A lower bound worked in full for formylphosphaethyne (PCCHO) with C2–O at 1.7 Å, (4e, 4o)

The model geometry is planar Cs, with these bond lengths in Å: C1–P 1.55; C1–C2 1.45; C2–O 1.20; C2–H 1.11. Angles: P–C1–C2 180°, O–C2–C1 124°, H–C2–C1 114°. From there C2–O is set to 1.7 Å, the pieces moving rigidly. H is the Coulomb Hamiltonian of 4 electrons in the 4 natural orbitals of a ¹A′ CASSCF/cc-pVDZ solution, with 16 inner orbitals (14 a′, 2 a″) kept full.

Orbitals (Cs labels; main atomic weights):
1 (a′): σ(C2–O); O 2p 58%, C2 2p 30%
2 (a″): π(C2–O); O 2p 61%, C2 2p 35%
3 (a″): π*(C2–O); C2 2p 53%, O 2p 39%
4 (a′): σ*(C2–O); O 2p 40%, C2 2p 34%

With E_pq = Σ_σ a†_pσ a_qσ, and leaving out the constant energy of the nuclei and inner orbitals, H = Σ h_pq E_pq + ½ Σ (pq|rs)(E_pq E_rs − δ_qr E_ps). The integrals below, rounded to whole millihartrees (mEh), define this finite model, whose lower bounds say nothing about the continuum. Those not related to them by permutation symmetry are zero.
h₁₁ = −2130, h₂₂ = −1840, h₃₃ = −1626, h₄₄ = −1712, h₁₄ = −208, h₂₃ = 323
(11|11) = 597, (22|22) = 489, (33|33) = 472, (44|44) = 642, (11|22) = 490, (11|33) = 470, (11|44) = 604, (22|33) = 467, (22|44) = 506, (33|44) = 499
(12|12) = 29, (13|13) = 19, (14|14) = 205, (23|23) = 194, (24|24) = 25, (34|34) = 32
(11|14) = 62, (11|23) = −92, (12|13) = 1, (12|24) = 1, (12|34) = −27, (13|24) = −20, (13|34) = −5, (14|22) = 77, (14|23) = −163, (14|33) = 34, (14|44) = 57, (22|23) = −117, (23|33) = −63, (23|44) = −84, (24|34) = 2

Enclose its lowest singlet energy E by a trial state and a certificate short enough to check.

Energy bounds are rounded outwards (lower ones down, upper ones up), and floors on eigenvalues and the certificate's constant are rounded down. Gaps come from the printed energies.

The determinant Φ with occupations |2200⟩ has E₀ = 2h₁₁ + 2h₂₂ + (11|11) + (22|22) + 4(11|22) − 2(12|12) = −4952. These orthogonal functions have its spin:
E₃₂²Φ/2, with coupling to Φ (23|23) = 194, lies −2h₂₂ + 2h₃₃ − (22|22) + (33|33) − 4(11|22) + 4(11|33) + 2(12|12) − 2(13|13) = 351 above it
E₄₁²Φ/2, with coupling to Φ (14|14) = 205, lies −2h₁₁ + 2h₄₄ − (11|11) + (44|44) − 4(11|22) + 4(22|44) + 2(12|12) − 2(24|24) = 953 above it
E₃₂E₄₁Φ, with squared norm 4 and coupling to Φ −2(13|24) + 4(14|23) = −612
E₃₁²E₄₂²Φ/4, with coupling to Φ 0
On Φ and these, H − E₀ has the lower triangle [0; 194, 351; 205, 0, 953; −612, −598, −598, 4106; 0, 205, 194, −612, 1322]. The coefficients 1, −0.33, −0.16, 0.08, 0.1 give E ≤ −4952 − 172.0877/1.1701 ≤ −5099.07. Full CI, which is numerically exact, gives E ≤ −5107.506, so the correlation energy E₀ − E is 155.506 mEh.

On 4 electrons, H is a sum over pairs of K = (h + h′)/3 + v, where h and h′ act on the pair's two electrons and v is their repulsion. A singlet has on average 3 singlet and 3 triplet pairs. Each costs at least K's lowest eigenvalue for its spin (the D condition). The normalized pair 11 has 2×(−2130)/3 + 597 = −823.0, and 12 has (−2130 − 1840)/3 + 490 ± 29. Here are K's blocks, as rounded lower triangles, each with a floor on its eigenvalues that was proved by exact elimination.
Singlet 11, 14, 22, 23, 33, 44: [−823.0; −10.4, −471.7; 29.0, 1.4, −737.7; 1.4, −47.0, −13.2, −494.3; 19.0, −7.1, 194.0, 63.2, −612.0; 205.0, −17.4, 25.0, 2.8, 32.0, −499.3] ≥ −925.3
Singlet 12, 13, 24, 34: [−804.3; 16.7, −763.0; 8.7, −190.0, −653.0; −183.0, −40.3, 25.7, −581.7] ≥ −915.5
Triplet 12, 13, 24, 34: [−862.3; 14.7, −801.0; −6.7, 136.0, −703.0; 143.0, 30.3, 21.7, −645.7] ≥ −935.9
Triplet 14, 23: [−881.7; −7.0, −882.3] ≥ −889.1
So E ≥ −3×925.3 − 3×935.9 = −5583.6, a gap of 306% of the correlation energy.

Holes give the Q condition. The full shell has the Fock elements F₁₁ = −2130 + 597 + 2×490 − 29 + 2×470 − 19 + 2×604 − 205 = 1342, F₂₂ = −1840 + 489 + 2×490 − 29 + 2×467 − 194 + 2×506 − 25 = 1327, F₃₃ = −1626 + 472 + 2×470 − 19 + 2×467 − 194 + 2×499 − 32 = 1473, F₄₄ = −1712 + 642 + 2×604 − 205 + 2×506 − 25 + 2×499 − 32 = 1886, F₁₄ = 137 and F₂₃ = −212, and the energy tr(h + F) = −1280. Its 4 holes have −F for h and the same repulsion, and form 3 singlet and 3 triplet pairs.
Singlet 11, 14, 22, 23, 33, 44: [−297.7; 23.1, −267.0; 29.0, 1.4, −395.7; 1.4, −47.0, −65.5, −272.3; 19.0, −7.1, 194.0, 10.8, −510.0; 205.0, 16.0, 25.0, 2.8, 32.0, −615.3] ≥ −718.6
Singlet 12, 13, 24, 34: [−370.7; −20.3, −449.3; 32.3, −190.0, −540.0; −183.0, −16.7, −11.3, −588.7] ≥ −703.0
Triplet 12, 13, 24, 34: [−428.7; −22.3, −487.3; −30.3, 136.0, −590.0; 143.0, 6.7, −15.3, −652.7] ≥ −725.0
Triplet 14, 23: [−677.0; −7.0, −660.3] ≥ −679.6
So E ≥ −1280 − 3×718.6 − 3×725.0 = −5610.8, a gap of 324%.

Subtracting squares first does better. Let γ_pq = ⟨E_pq⟩ and Γ_pq,rs = Σ_στ ⟨a†_pσ a†_qτ a_sτ a_rσ⟩ = Γ_qp,sr = Γ_rs,pq in a real state, so that ⟨H⟩ = Σ h_pq γ_pq + ½ Σ (pr|qs) Γ_pq,rs. ‖B‖² is ⟨B†B⟩ summed over any spin components, P†_pq = a†_p↑a†_q↓ + a†_q↑a†_p↓ (one term if p = q), and T†_pq creates a normalized triplet pair.
s₁ = ‖E₂₃ − 0.95E₁₄ + 0.55E₃₂ − 0.34E₄₁‖² = 0.1156γ₁₁ + 0.3025γ₂₂ + γ₃₃ + 0.9025γ₄₄ + 1.0181Γ₁₄,₄₁ + 1.3025Γ₂₃,₃₂ + 0.646Γ₁₁,₄₄ − 1.725Γ₁₂,₄₃ − 2.274Γ₁₃,₄₂ + 1.1Γ₂₂,₃₃
s₂ = ‖T†₁₄‖² = 3 − 1.5γ₁₁ − 1.5γ₄₄ + 0.5Γ₁₄,₁₄ − 0.5Γ₁₄,₄₁
s₃ = ‖P†₂₂ − 0.49P†₂₃ + 0.27P†₃₃‖² = 1.5531 − 1.2401γ₂₂ − 0.313γ₃₃ + 1.2446γ₂₃ + 0.5Γ₂₂,₂₂ + 0.2401Γ₂₃,₂₃ + 0.2401Γ₂₃,₃₂ + 0.03645Γ₃₃,₃₃ − 0.98Γ₂₂,₂₃ + 0.27Γ₂₂,₃₃ − 0.2646Γ₂₃,₃₃
s₄ = ‖P†₁₁ + 0.46P†₂₂ + 0.22P†₄₄ + 0.18P†₃₃‖² = 1.2924 − γ₁₁ − 0.2116γ₂₂ − 0.0324γ₃₃ − 0.0484γ₄₄ + 0.5Γ₁₁,₁₁ + 0.1058Γ₂₂,₂₂ + 0.0162Γ₃₃,₃₃ + 0.0242Γ₄₄,₄₄ + 0.46Γ₁₁,₂₂ + 0.18Γ₁₁,₃₃ + 0.22Γ₁₁,₄₄ + 0.0828Γ₂₂,₃₃ + 0.1012Γ₂₂,₄₄ + 0.0396Γ₃₃,₄₄
s₅ = ‖E₁₄ + 0.2E₄₁ − 0.2E₃₃ − 0.19E₃₂‖² = 0.04γ₁₁ + 0.0361γ₂₂ + 0.04γ₃₃ + γ₄₄ + 0.076γ₂₃ + 1.04Γ₁₄,₄₁ + 0.0361Γ₂₃,₃₂ + 0.04Γ₃₃,₃₃ + 0.4Γ₁₁,₄₄ − 0.38Γ₁₂,₄₃ − 0.076Γ₁₃,₄₂ − 0.48Γ₁₃,₄₃ + 0.076Γ₂₃,₃₃
s₆ = ‖E₁₂ − 0.48E₄₃‖² = γ₂₂ + 0.2304γ₃₃ + Γ₁₂,₂₁ + 0.2304Γ₃₄,₄₃ − 0.96Γ₁₃,₂₄
s₇ = ‖E₁₃ − 0.66E₂₄ − 0.1E₄₂‖² = 0.01γ₂₂ + γ₃₃ + 0.4356γ₄₄ + Γ₁₃,₃₁ + 0.4456Γ₂₄,₄₂ − 0.2Γ₁₂,₃₄ − 1.32Γ₁₄,₃₂ + 0.132Γ₂₂,₄₄
s₈ = ‖P†₁₁ − 0.39P†₁₄ + 0.34P†₄₄‖² = 1.4198 − 1.1521γ₁₁ − 0.2677γ₄₄ + 1.0452γ₁₄ + 0.5Γ₁₁,₁₁ + 0.1521Γ₁₄,₁₄ + 0.1521Γ₁₄,₄₁ + 0.0578Γ₄₄,₄₄ − 0.78Γ₁₁,₁₄ + 0.34Γ₁₁,₄₄ − 0.2652Γ₁₄,₄₄

In ⟨H⟩ − 138s₁ − 44.9s₂ − 59.2s₃ − 54s₄ − 153s₅ − 49.6s₆ − 44.3s₇ − 28s₈, these coefficients change:
constant: −3×44.9 − 1.5531×59.2 − 1.2924×54 − 1.4198×28 ≥ −336.19
γ₁₁: −2130 − 0.1156×138 + 1.5×44.9 + 54 − 0.04×153 + 1.1521×28 ≈ −1998.46
γ₂₂: −1840 − 0.3025×138 + 1.2401×59.2 + 0.2116×54 − 0.0361×153 − 49.6 − 0.01×44.3 ≈ −1852.47
γ₃₃: −1626 − 138 + 0.313×59.2 + 0.0324×54 − 0.04×153 − 0.2304×49.6 − 44.3 ≈ −1805.57
γ₄₄: −1712 − 0.9025×138 + 1.5×44.9 + 0.0484×54 − 153 − 0.4356×44.3 + 0.2677×28 ≈ −1931.38
γ₁₄: −416 − 1.0452×28 ≈ −445.27
γ₂₃: 646 − 1.2446×59.2 − 0.076×153 ≈ 560.69
Γ₁₁,₁₁: 298.5 − 0.5×54 − 0.5×28 = 257.5
Γ₁₂,₂₁: 29 − 49.6 = −20.6
Γ₁₃,₃₁: 19 − 44.3 = −25.3
Γ₁₄,₁₄: 604 − 0.5×44.9 − 0.1521×28 ≈ 577.29
Γ₁₄,₄₁: 205 − 1.0181×138 + 0.5×44.9 − 1.04×153 − 0.1521×28 ≈ −76.43
Γ₂₂,₂₂: 244.5 − 0.5×59.2 − 0.1058×54 ≈ 209.19
Γ₂₃,₂₃: 467 − 0.2401×59.2 ≈ 452.79
Γ₂₃,₃₂: 194 − 1.3025×138 − 0.2401×59.2 − 0.0361×153 ≈ −5.48
Γ₂₄,₄₂: 25 − 0.4456×44.3 ≈ 5.26
Γ₃₃,₃₃: 236 − 0.03645×59.2 − 0.0162×54 − 0.04×153 ≈ 226.85
Γ₃₄,₄₃: 32 − 0.2304×49.6 ≈ 20.57
Γ₄₄,₄₄: 321 − 0.0242×54 − 0.0578×28 ≈ 318.07
Γ₁₁,₁₄: 124 + 0.78×28 = 145.84
Γ₁₁,₂₂: 29 − 0.46×54 = 4.16
Γ₁₁,₃₃: 19 − 0.18×54 = 9.28
Γ₁₁,₄₄: 205 − 0.646×138 − 0.22×54 − 0.4×153 − 0.34×28 ≈ 33.25
Γ₁₂,₃₄: −40 + 0.2×44.3 = −31.14
Γ₁₂,₄₃: −326 + 1.725×138 + 0.38×153 = −29.81
Γ₁₃,₂₄: −54 + 0.96×49.6 ≈ −6.38
Γ₁₃,₄₂: −326 + 2.274×138 + 0.076×153 = −0.56
Γ₁₃,₄₃: 68 + 0.48×153 = 141.44
Γ₁₄,₃₂: −40 + 1.32×44.3 ≈ 18.48
Γ₁₄,₄₄: 114 + 0.2652×28 ≈ 121.43
Γ₂₂,₂₃: −234 + 0.98×59.2 ≈ −175.98
Γ₂₂,₃₃: 194 − 1.1×138 − 0.27×59.2 − 0.0828×54 ≈ 21.74
Γ₂₂,₄₄: 25 − 0.1012×54 − 0.132×44.3 ≈ 13.69
Γ₂₃,₃₃: −126 + 0.2646×59.2 − 0.076×153 ≈ −121.96
Γ₃₃,₄₄: 32 − 0.0396×54 ≈ 29.86
Sharing each, unrounded, among its equal moments gives new integrals, and a new K.
Singlet 11, 14, 22, 23, 33, 44: [−817.31; −1.83, −809.08; 4.16, 1.41, −816.61; 1.41, −17.76, 7.72, −772.04; 9.28, −7.07, 21.74, 45.91, −750.02; 33.25, −19.09, 13.69, 2.83, 29.86, −651.44] ≥ −824.42
Singlet 12, 13, 24, 34: [−814.24; 2.45, −823.31; 3.79, −3.47, −750.02; −30.48, −8.49, 11.45, −726.08] ≥ −824.44
Triplet 12, 13, 24, 34: [−773.04; 0.45, −772.71; −1.79, −2.91, −760.54; −0.67, −1.51, 7.45, −767.22] ≥ −773.40
Triplet 14, 23: [−656.23; −36.24, −761.08] ≥ −772.39
So E ≥ −336.19 − 3×824.44 − 3×773.40 = −5129.71, a gap of 14%, and with the short trial state −5129.71 ≤ E ≤ −5099.07.

What each square buys, with the weights optimized afresh each time:
square | E ≥ with those up to it | E ≥ with all but it
s₁ | −5307.2 | −5502
s₂ | −5233.9 | −5169.8
s₃ | −5208.4 | −5186.1
s₄ | −5193.8 | −5170.9
s₅ | −5173.0 | −5173.7
s₆ | −5159.1 | −5173.0
s₇ | −5139.4 | −5159.1
s₈ | −5129.5 | −5139.4

A semidefinite program over all squares of aa, a†a† and a†a (DQG) certifies −5115.40 (a gap of 5.1%, in 0.02 s). Adding T1 and T2′, the sums of two squares of cubic operators whose three-electron terms cancel, gives −5108.797 (a gap of 0.83%, in 0.04 s).